A Landau-level droplet of six spin-polarized fermions at L = 30 with Gaussian repulsion: bounds from smaller clusters

Six spin-polarized fermions in the plane are restricted to one Landau level, with orbitals of angular momentum 0, 1, 2, … and total angular momentum L = 30, which leaves 110 states. A pair of relative angular momentum m (odd) has the energy V_m = (3/4)^m, as for a Gaussian potential in the lowest level. Bound the least interaction energy E.

Bounds are rounded outwards (lower ones down, upper ones up), the certificate's constant down, and the first term of each S(x) up. Gaps come from the printed numbers.

The energy is Σ V_m n_m, where n_m ≥ 0 is the mean number of pairs with that m, so conditions on the n_m bound it from below. The m of the 15 pairs sum to 6/2 times the part of L that isn't in the centre of mass, so Σ m n_m ≤ 6·30/2 = 90, a mean m ≤ 6. The optimum, on the convex hull of V_m, is n₅ = 7.5 and n₇ = 7.5, with V₅ = 243/1024 and V₇ ≈ 0.1335, so E ≥ 7.5·(243/1024) + 7.5·0.1335 → 2.78.

The guiding-centre structure factor at wave number √x is a mean square. Averaged over directions, that says S(x) = 3 exp(x/2) + Σ n_m L_m(x) ≥ 0, with Laguerre's L_m. With the first term rounded up, that optimum has S(0.6) ≈ 4.05 + 7.5·(−0.534) + 7.5·(−0.504) ≈ −3.7. Imposing it at 19 points up to x = 5 gives 3.96, at n₁ ≈ 0.754, n₃ ≈ 6.80, n₉ ≈ 6.53 and n₁₁ ≈ 0.915 (rounded afterwards). The rounded certificate is V_m ≥ 0.635 − 0.0464 m + 0.202 L_m(0.5) + 0.151 L_m(0.6) for m = 1, 3, …, 29, so E ≥ 15·0.635 − 0.0464·90 − 0.202·3.86 − 0.151·4.05 ≥ 3.95. The unrounded certificate, which isn't printed, proves the stronger 3.96.

Clusters give another bound. Let e_k(M) be the least energy of k particles with angular momentum M. Any k of the six have the same energy per pair as the whole, and a mean internal M ≤ 30(k − 1)/5, so the lower convex hull of e_k over all M ≤ 30 bounds that energy. Only M near the mean are listed, but the hull also takes in the others, bounded by diagonalization or by the hull for k − 1.
k = 3, mean M ≤ 12: for M = 7 to 17, e₃ ≥ 1.3463, 1.178, 0.9, 0.9, 0.8222, 0.6023, 0.6023, 0.578, 0.4027, 0.4027, 0.4027. The hull rests on M = 12, so E ≥ (15/3)·0.6023 ≥ 3.01.
k = 4, mean M ≤ 18: for M = 13 to 23, e₄ ≥ 2.1856, 1.9264, 1.9264, 1.7992, 1.6661, 1.4251, 1.4251, 1.3632, 1.2628, 1.0632, 1.0632. The hull rests on M = 18, so E ≥ (15/6)·1.4251 ≥ 3.56.
k = 5, mean M ≤ 24: for M = 19 to 29, e₅ ≥ 3.4762, 3.218, 3.218, 3, 2.86, 2.759, 2.5323, 2.5033, 2.4169, 2.3006, 2.2205. The hull rests on M = 20 and 25, so E ≥ (15/10)·[(1/5)·3.218 + (4/5)·2.5323] ≥ 4.00.

From above, the best single configuration, in the orbitals 0, 4, 5, 6, 7, 8, has n₁, n₃, …, n₁₅ ≈ 2.53, 4.14, 2.29, 1.32, 1.60, 1.71, 1.02, 0.39 and, from all its unrounded n_m, E ≤ 4.59. Diagonalization gives 1.72, 4.70, 2.54, 1.54, 1.55, 1.46, 0.95, 0.43 and E ≤ 4.29.
bound | largest matrix | E ≥ | gap/4.29 | time
pairs | 1 | 2.78 | 35% | –
pairs and S(x) | 1 | 3.96 | 7.7% | 4 ms
k = 3 | 24 | 3.01 | 30% | 10 ms
k = 4 | 94 | 3.56 | 17% | 20 ms
k = 5 | 192 | 4.00 | 6.8% | 40 ms

For L = 27 to 32, the best of these methods, rerun at each L, put E in [4.49, 4.72], [4.33, 4.72], [4.16, 4.52], [4.00, 4.29], [3.83, 4.16], [3.70, 4.09].